The order of the low levels of BLiH⁷⁺ (isosceles triangle with apex angle 120°, R = 0.8 bohr)

Two electrons move in the continuum around fixed nuclei: Li and H are each a distance R from B, at an angle of 120°, where R = 0.8. In atomic units Ĥ = h₁ + h₂ + 1/r₁₂, with h = −∇²/2 − 3/r_Li − 5/r_B − 1/r_H. Energies omit the nuclear repulsion, 5/0.8 + 15/0.8 + 3/1.386 ≈ 27.165. The point group is Cs, with Li at (0.58, 0, 0), B at (−0.21, −0.11, 0) and H at (−0.70, 0.53, 0). Levels are numbered 1¹A′, 2¹A′, … in each sector. How much of their order can be proved?

Bounds are rounded outwards (lower ones down, upper ones up). Gaps come from the printed numbers.

The states of h below −3.1 are counted by the eigenvalues above 1 of its Birman–Schwinger kernel. Expanding that in 1518 Sturmians, with a bound on the rest, shows that eigenvalue number 15 is at most 0.956, so there are only 14: 10×a′ + 4×a″. Gaussian orbitals |i⟩ approximate those, and 4×a′ + 2×a″ more allow for correlation. Bounds on their residuals prove h ≥ Σ eᵢ|i⟩⟨i| − 3.1(1 − P), where P projects on all 20. These are the main ones used below, with their radius about the centre of charge, their mean inverse distance from each kind of centre (which shows where they sit) and their e:

orbital | √⟨r²⟩ | ⟨1/r_Li⟩ | ⟨1/r_B⟩ | ⟨1/r_H⟩ | e
1a′ | 0.406 | 1.34 | 4.92 | 1.23 | −17.600
2a′ | 0.705 | 3.24 | 1.60 | 0.81 | −10.742
3a′ | 0.871 | 1.04 | 1.53 | 1.64 | −7.526
1a″ | 0.864 | 1.15 | 1.49 | 0.95 | −7.115
4a′ | 1.1 | 0.88 | 1.48 | 1.08 | −6.416
5a′ | 1.1 | 1.31 | 1.19 | 0.91 | −5.050

Without repulsion a configuration has its bare energy, the sum of its e. A state with an electron outside P is only known to lie above −17.600 − 3.1 = −20.700, a ceiling on every bound from these orbitals. Bazley's projection restores part of the repulsion: by Cauchy–Schwarz, 1/r₁₂ is at least the operator that is (Q r₁₂ Q)⁻¹ on a set Q of configurations and 0 elsewhere, so that replacement lowers every level. Here Q holds all 400 products, and the true Ĥ in the same space gives upper bounds (16 s). Each gap is relative to the level's distance below the one-electron ion at −17.596.

level | leading configuration (uncertified) | its bare energy | lower | upper | gap
1¹A′ | (1a′)² 98% | −17.600 − 17.600 = −35.200 | −32.583 | −32.282 | 2.0%
1³A′ | 1a′ 2a′ over 99% | −17.600 − 10.742 = −28.342 | −27.131 | −27.077 | 0.57%
2¹A′ | 1a′ 2a′ 98% | −17.600 − 10.742 = −28.342 | −26.874 | −26.704 | 1.9%
2³A′ | 1a′ 3a′ 99% | −17.600 − 7.526 = −25.126 | −23.903 | −23.861 | 0.67%
3¹A′ | 1a′ 3a′ 97% | −17.600 − 7.526 = −25.126 | −23.743 | −23.638 | 1.7%
1³A″ | 1a′ 1a″ 99% | −17.600 − 7.115 = −24.715 | −23.489 | −23.445 | 0.75%
1¹A″ | 1a′ 1a″ 97% | −17.600 − 7.115 = −24.715 | −23.349 | −23.256 | 1.6%
3³A′ | 1a′ 4a′ 98% | −17.600 − 6.416 = −24.016 | −22.919 | −22.884 | 0.66%
4¹A′ | 1a′ 4a′ 96% | −17.600 − 6.416 = −24.016 | −22.772 | −22.677 | 1.9%
4³A′ | 1a′ 5a′ 93% | −17.600 − 5.050 = −22.650 | −21.682 | −21.590 | 2.3%
5¹A′ | 1a′ 5a′ 77% | −17.600 − 5.050 = −22.650 | −21.653 | −21.541 | 2.8%

The same calculation puts every other level at −21.465 or above, so exactly 6·1 + 5·3 = 21 states lie lower, counting each level's spin and spatial degeneracy. The proved order is 1¹A′ < 1³A′ < 2¹A′ < 2³A′ < 3¹A′ < 1³A″ < 1¹A″ < 3³A′ < 4¹A′ < {4³A′, 5¹A′}, with overlapping enclosures in braces.

Separate Temple–Lehmann bounds with correlated Gaussians narrow 1¹A′ to [−32.2984008, −32.2983491], 1³A′ to [−27.081972, −27.081670], 2¹A′ to [−26.72208, −26.72114] and 1³A″ to [−23.45235, −23.45120].

Where one configuration makes up at least half of both a triplet and a singlet of the same symmetry, the best of these enclosures test Hund's rule. The means are those of the pure configuration in each spin:

configuration | levels | ⟨r₁₂⟩ | ⟨1/r₁₂⟩ | singlet − triplet | lower level
1a′ 2a′ | 1³A′, 2¹A′ | 0.889, 0.800 | 1.27, 1.66 | [0.359590, 0.360832] | triplet
1a′ 3a′ | 2³A′, 3¹A′ | 0.908, 0.837 | 1.30, 1.57 | [0.118, 0.265] | triplet
1a′ 1a″ | 1³A″, 1¹A″ | 0.906, 0.835 | 1.31, 1.56 | [0.10220, 0.19635] | triplet
1a′ 4a′ | 3³A′, 4¹A′ | 1.02, 0.980 | 1.16, 1.42 | [0.112, 0.242] | triplet
1a′ 5a′ | 4³A′, 5¹A′ | 1.11, 1.09 | 1.08, 1.20 | [−0.063, 0.141] | undecided